Choosing moments to bound the energy of a triangular prism in the attractive Hubbard model

The six sites have one orbital each, and the nine bonds are 1–2–3, 4–5–6, 1–3, 1–4, 2–5, 3–6 and 4–6. The Hamiltonian is H = −t Σ hᵢⱼ + U Σ nᵢ↑nᵢ↓, where hᵢⱼ = Σσ (c†ᵢσ cⱼσ + h.c.) hops along a bond. Here t = 1 and U = −6, so energies are in units of t.

E₀ is the lowest energy of this finite lattice model with four electrons. Which of nine families of constraints raise a lower bound on it most?

Bounds are rounded outwards (lower ones down, upper ones up, after a tiny safety margin that can shift even round values), and in the table of candidates, shares between 1.5% and 2% are rounded down. Unless stated otherwise, gaps and percentages come from the printed numbers.

The one-electron levels are −3, −1, 0 (twice) and 2 (twice), so four free electrons close a shell below a gap of 1.000, at a total of −8.00. With the interaction, the best determinant found gives E₀ ≤ −14.172, and a numerical eigenvector of spin 0 over 225 determinants gives E₀ ≤ −15.224. Their difference, 1.052, serves as the correlation energy.

A ground state makes the matrix ⟨A†B⟩ positive semidefinite for A, B in any list of operators, and has ⟨A†(Σnᵢ − 4)⟩ = 0, so the least ⟨H⟩ under these conditions is a lower bound. The first list has 1, cᵢσ, nᵢ, nᵢ↑nᵢ↓, cᵢ↑cᵢ↓, the spins Sᵢ and their adjoints. Averaging over spin rotations and the 12 permutations of the sites that preserve H leaves 20 unknown moments, and the bound is −20.001, which up to rounding is the free value plus U for two pairs. No state has the optimal moments found. They make site 1 empty, single and double with probabilities p₀ = 0.667, p₁ = 0.000 and p₂ = 0.333, for which Cauchy–Schwarz limits √(⟨h₁₂⟩² + ⟨h₁₃⟩² + ⟨h₁₄⟩²) to √(8p₁)(√p₀ + √p₂) = 0.00, yet they have √(1.333² + 1.333² + 0.000²) = 1.89.

At site 1 the equations of motion are
  [c₁↑, H] = −c₂↑ − c₃↑ − c₄↑ − 6n₁↓c₁↑,
  [n₁↓c₁↑, H] = −6n₁↓c₁↑ − (n₁↓c₂↑ − S⁻₁c₂↓ + c†₂↓c₁↑c₁↓) − (n₁↓c₃↑ − S⁻₁c₃↓ + c†₃↓c₁↑c₁↓) − (n₁↓c₄↑ − S⁻₁c₄↓ + c†₄↓c₁↑c₁↓).
They suggest some of these nine candidates, each taken together with adjoints, spin-rotated images and i ↔ j:
- Hubbard operators: nᵢ↓cᵢ↑ on the 6 sites
- bond hops: c†ᵢσ cⱼσ′ on the 9 bonds
- spin-dressed electrons: Sᶻᵢcⱼ↑ + S⁻ᵢcⱼ↓ on the 9 bonds
- pair-dressed holes: c†ⱼ↓cᵢ↑cᵢ↓ on the 9 bonds
- electron triples: cᵢ↑cᵢ↓cⱼ↑ on the 9 bonds
- exchange operators: Sᵢ·Sⱼ on the 9 bonds
- distant charge dressings: nᵢcₖ↑ on the 6 pairs i, k two bonds apart
- distant pair dressings: c†ₖ↓cᵢ↑cᵢ↓ on the 6 pairs i, k two bonds apart
- two-site density matrices: ρ ⪰ 0 on the 9 bonds

Each round tries every candidate left. The table gives the share of the remaining gap that it closes, and the best is kept. A row ends when its family is kept. We stop after six rounds. Figures for sets whose bounds aren't printed use unrounded values.

candidate | round 1 | round 2 | round 3 | round 4 | round 5 | round 6
Hubbard operators | 89%
bond hops | 72% | 0% | 4% | 7% | 12% | 3%
spin-dressed electrons | 63% | 8% | 8% | 4% | 23% | 29%
pair-dressed holes | 0% | 16% | 32% | 29%
electron triples | 0% | 0% | 4% | 1.9% | 30%
exchange operators | 0% | 0% | 0% | 0% | 0% | 0%
distant charge dressings | 0% | 25%
distant pair dressings | 0% | 17% | 50%
two-site density matrices | 57% | 0% | 6% | 1.9% | 0.2% | 0.4%

round | added | moments | largest block | seconds for the kept set | E₀ ≥ | gap/correlation energy
1 | Hubbard operators | 26 | 4 | 0.04 | −15.754 | 50%
2 | distant charge dressings | 42 | 7 | 0.04 | −15.623 | 38%
3 | distant pair dressings | 64 | 10 | 0.07 | −15.422 | 19%
4 | pair-dressed holes | 104 | 15 | 0.1 | −15.365 | 13%
5 | electron triples | 104 | 15 | 0.1 | −15.323 | 9.4%
6 | spin-dressed electrons | 151 | 20 | 0.2 | −15.294 | 6.7%

The distant charge dressings work together with the Hubbard operators: they raise the bound by under 0.001 in round 1, but by 0.131 in round 2. Once the Hubbard operators are in, the gain from bond hops falls from 3.446 to under 0.001. Leaving one family out of the final set multiplies its gap by 19 (Hubbard operators), 2.4 (distant charge dressings), 1.96 (distant pair dressings), 2.7 (pair-dressed holes), 1.54 (electron triples) and 1.41 (spin-dressed electrons).

Here are some uncertified moments of the optima found, beside the symmetry-averaged trial state's. Spin correlations are left out where the energy needn't fix them yet.

moment | round 1 | round 2 | round 6 | trial state
⟨n₁↑n₁↓⟩ | 0.267 | 0.270 | 0.268 | 0.267
⟨h₁₂⟩ | 0.761 | 0.751 | 0.777 | 0.794
⟨h₁₄⟩ | 0.522 | 0.465 | 0.331 | 0.287
⟨S₁·S₂⟩ | – | – | −0.041 | −0.042
⟨S₁·S₄⟩ | – | – | −0.012 | −0.010

The mean occupations per one-electron orbital, each rounded on its own, are:

level | round 1 | round 2 | round 6 | trial state
−3.000 | 1.802 | 1.733 | 1.693 | 1.677
−1.000 | 1.053 | 1.103 | 1.194 | 1.245
0.000 | 0.491 | 0.482 | 0.401 | 0.377
2.000 | 0.082 | 0.100 | 0.155 | 0.162

With the multipliers checked in interval arithmetic, the families kept give −15.294 ≤ E₀ ≤ −15.224. For other values of U, here is the bracket with the first list and Hubbard operators, and the share of it that one more family closes.

U | −8 | −2 | 1 | 2 | 4 | 8 | 16
E₀ ≤ | −18.560 | −9.726 | −7.415 | −6.965 | −6.332 | −5.627 | −5.029
E₀ ≥ | −19.068 | −9.958 | −7.480 | −7.155 | −6.757 | −6.333 | −5.952
bond hops | 0% | 0% | 12% | 5% | 0% | 0% | 0%
spin-dressed electrons | 7% | 28% | 83% | 81% | 78% | 72% | 64%
pair-dressed holes | 17% | 30% | 57% | 43% | 24% | 9% | 3%
electron triples | 0% | 0% | 0% | 0% | 0% | 0% | 0%
exchange operators | 0% | 0% | 0% | 0% | 0% | 0% | 0%
distant charge dressings | 19% | 40% | 29% | 24% | 20% | 15% | 10%
distant pair dressings | 13% | 27% | 24% | 19% | 12% | 7% | 3%
two-site density matrices | 0% | 0% | 20% | 17% | 16% | 14% | 10%